Delsarte–Yudin bounds for 52 pure states on ℂP⁵ with the Riesz repulsion 1/r⁴

N = 52 pure states of a system with 6 levels act as classical particles. Unit vectors x and y have the distance r = √(1 − |⟨x,y⟩|²). The energy E sums 1/r⁴ over all 1326 pairs, and E₀ is its minimum.

Bounds are rounded outwards (lower ones down, upper ones up) after allowing for numerical error, which can move even a round value. Gaps come from the printed bounds.

With t = |⟨x,y⟩|², a pair has f(t) = 1/(1 − t)². The zonal polynomials of ℂP⁵ are P₁ = (6t − 1)/5, P₂ = (28t² − 14t + 1)/15, P₃ = (120t³ − 108t² + 24t − 1)/35, P₄ = (495t⁴ − 660t³ + 270t² − 36t + 1)/70, … By the addition theorem, each structure factor S_k = 1 + (1/26) Σ_pairs P_k(t) is a sum of squares. For h = Σ c_k P_k,
E = 1352 c₀ − 26 h(1) + Σ_pairs (f − h) + 26 Σ_(k≥1) c_k S_k,
so E₀ ≥ 1352 c₀ − 26 h(1) if h ≤ f and c₁, c₂, … ≥ 0.

Where should h touch f? The uniform moments are ⟨t^j⟩ = 1/6, 1/21, 1/56, … If S₁ to S_m vanished, a particle's 51 partners would have Σ t^j = 52⟨t^j⟩ − 1 = 23/3, 31/21, −1/14, … up to j = m. Rule m, the Gauss or Radau quadrature for these sums, puts w partners at each root t of a polynomial. As f's derivatives are nonnegative, its Hermite interpolant there is an h ≤ f. Each has c_k ≥ 0, and proves E₀ ≥ 26 Σ w f. The last column is the rule's own 1 + Σ w P_(m+1)(t), which no real configuration can make negative. All entries are calculated from the unrounded t and w.
m | polynomial | t (w) | f(t) | lower bound | S_(m+1)
1 | 153t − 23 | 0.150 (51) | 1.385 | 1836.7 | −0.60
2 | t(161t − 31) | 0 (11.18), 0.193 (39.82) | 1.000, 1.534 | 1878.60 | 1.2
At m = 3, 224t² + 203t − 37 has a root outside (0, 1). Rule 2 has S₄ = 1.2, S₅ = 0.77, S₆ = 1.1, S₇ = 0.95, S₈ = 1.0, and nothing negative up to k = 14, so by duality those degrees add nothing.

For an explicit h of degree 2, round the nodes to 0, 0.2, 0.2 (doubled where h is tangent). Calculated unrounded and shown to 6 decimals, f's divided differences are
order 0: 1, 1.5625, 1.5625
order 1: 2.8125, 3.90625
order 2: 5.46875
h = 1 + 2.8125t + 5.46875t(t − 0.2)
= 1 + 1.71875t + 5.46875t²
= 1.546875 + 3.710938 P₁ + 2.929688 P₂.
Here f − h = t(t − 0.2)² f⁽³⁾(ξ)/6 ≥ 0, h(1) = 8.1875 and E₀ ≥ 1878.4.

The best of 1000 numerical descents has, numerically, 52 inequivalent sites, with t from 2×10⁻⁵ to 0.291. Its verified energy gives 1878.60 ≤ E₀ ≤ 1883.25. Random positions average 2210.0, so the correlation energy (the amount that the upper bound saves) is 326.8. Relative to the correlation energy, the gap is 14% at degree 1 and 1.4% at 2.

Of the remaining gap of 4.65, Σ (f − h) supplies 92.2% (all shares are uncertified, and from unrounded values). Here the trial's pairs are assigned to the relaxed optimum's nearest shell in t:
r | partners, relaxed | partners, trial | share of gap
0.899 | 39.8 | 37.19 | 55.2%
1.000 | 11.2 | 13.81 | 37.0%
The S_k supply 7.8%. Forbidding P_k at degree 2 adds the last column to the relative gap. A 0 means zero within the solvers' tolerance.
k | c_k | relaxed S_k | trial S_k | share of gap | loss
1 | 3.68 | 0 | 8.2×10⁻⁵ | 0.2% | 169%
2 | 2.86 | 0 | 0.0048 | 7.6% | 13%

No slack term can exceed the gap, so a ground state has every r ≥ 0.57 (by interval bounds on the last f − h; the trial's least is 0.842) and S₁ ≤ 4.65/(26c₁) ≤ 0.049.